Bose–Hubbard model on the square–octagon lattice at filling 1

Each site of the infinite square–octagon lattice (the 4.8.8 tiling, whose squares are joined by link bonds) holds any number of bosons, n = b†b. A site has 2 square bonds and 1 link bond.
H = −Σ_square K_ij − ½ Σ_link K_ij + Σ u_i, with K_ij = b_i†b_j + h.c. and u = n(n − 1).
Bound e, the lowest energy per site at mean density ⟨n⟩ = 1.

Bounds and percentage ranges are rounded outwards (lower ends down, upper ends up). Gaps and other percentages come from the printed numbers.

Anderson's bound writes H as a sum of overlapping cluster Hamiltonians h, each at least its lowest level. A chemical potential handles the density: replacing u by v = u + n shifts e by 1. Each h conserves N = Σ n, so small N can be diagonalized (levels at or near the minimum are rounded down, to certified floors). For the tail of large N, h is bounded by a sum of one-site floors, since ±K_ij ≤ n_i + n_j.
A square bond has h = −K₁₂ + 0.4(v₁ + v₂). On |1, 1⟩, |2, 0⟩ (symmetrized) it is [0.8, −2; −2, 1.6]. For N = 0…3 the lowest levels are 0, −0.6, −0.8397, −0.698. For whole n the floor is 0.4n² − n ≥ 0.2n − 0.8 on each end, so h ≥ 0.2N − 1.6, which is at least −0.8 from N = 4 on.
A link bond has 1/2 times the h of a square bond.
So e ≥ −1 − 0.8397 + 1/2 × (−0.4199) ≥ −2.050.

For the star of bonds around a site, let h be 0.61u + 0.42n at the centre, plus the mean of 0.34u + 0.53n − K over its 2 square neighbours, plus 0.05u + 0.18n − 0.25K for its link neighbour. For N = 0…9 the lowest levels are 0, −0.417, −0.64, −0.738, −0.7442, −0.674, −0.534, −0.328, −0.057, 0.277. For whole n the floor is 0.61n² − 1.44n ≥ 0.3n − 1.13 on the centre, 0.17n² − 0.405n ≥ 0.3n − 0.73 on each of 2 tips and 0.05n² − 0.12n ≥ 0.3n − 0.88 on one tip, so h ≥ 0.3N − 3.47, which is at least −0.47 from N = 10 on. The stars add up to H with u replaced by u + 1.13n, so e ≥ −1.13 − 0.7442 ≥ −1.875.

Trial states bound e from above. The best Gutzwiller product of one-site states that was found has probabilities P(0), P(1), … ≈ 0.278, 0.482, 0.204, 0.033, 0.003, <0.001, … with |⟨b⟩| = 0.97. From its unrounded amplitudes, on-site energy 0.638 and hopping −2.358 give e ≤ −1.720. Products of clusters of 2 sites, holding 1/2 of the square bonds, give −1.736. Those of 4 sites, holding all the square bonds, give −1.766.

In the table, a cluster's bonds first have equal weights within a class, each with its share of its ends. Then each u, n and bond gets its own weight. The chemical potential is optimized for every entry. Sectors up to the listed N (lower for a row's smaller clusters) are certified one by one, on symmetric states, which hold the lowest level by Perron–Frobenius. A double star is a bond and every bond that touches it. 'With all neighbours' adds every adjacent site, and all bonds among them. An asterisk means that the tail's floor is reached, so a higher N could do better. Gaps from the reweighted bounds to −1.766 are relative to T = 2.36, the size of the hopping energy in the cluster product.
clusters | sites | N ≤ | states in the largest sector | e ≥ (equal) | e ≥ (reweighted) | gap | seconds
bonds | 2, 2 | 24 | 13 | −2.050 | −2.050 | 12% | 0.1
stars | 4 | 10 | 161 | −1.878 | −1.875 | 4.6% | 0.3
4-rings + link bonds | 4, 2 | 8 | 29 | −1.915 | −1.904 | 5.8% | 0.07
double stars | 6, 6 | 15 | 7752 | −1.844 | −1.832 | 2.8% | 3
bonds with all neighbours | 6, 6 | 15 | 7752 | −1.840 | −1.830 | 2.7% | 3
4-rings with all neighbours | 8 | 19 | 85514 | −1.813 | −1.813* | 2.0% | 21

For the 4-rings with all neighbours, leaving the weights of n or of u unoptimized gives −1.813 or −1.813. With all weights free, also making equivalent sites agree on every P(n) up to n = 4 gives −1.812. Thus −1.812 ≤ e ≤ −1.766, and the Gutzwiller bound is too high by 1.9% to 3.9% of T.

With the hopping scaled by s, using reweighted stars:
s | e ≥ | Gutzwiller e ≤ | its largest |⟨b⟩|
1/4 | −0.203 | −0.108 | 0.78
1/2 | −0.706 | −0.584 | 0.92
3/4 | −1.279 | −1.138 | 0.96
5/4 | −2.480 | −2.315 | 0.98
3/2 | −3.091 | −2.918 | 0.98
2 | −4.322 | −4.136 | 0.99
As e is concave in s, the true hopping energy at s = 1 is at least (−4.322 + 1.766)/1 = −2.556 and at most (−1.766 + 0.706)/0.5 = −2.12.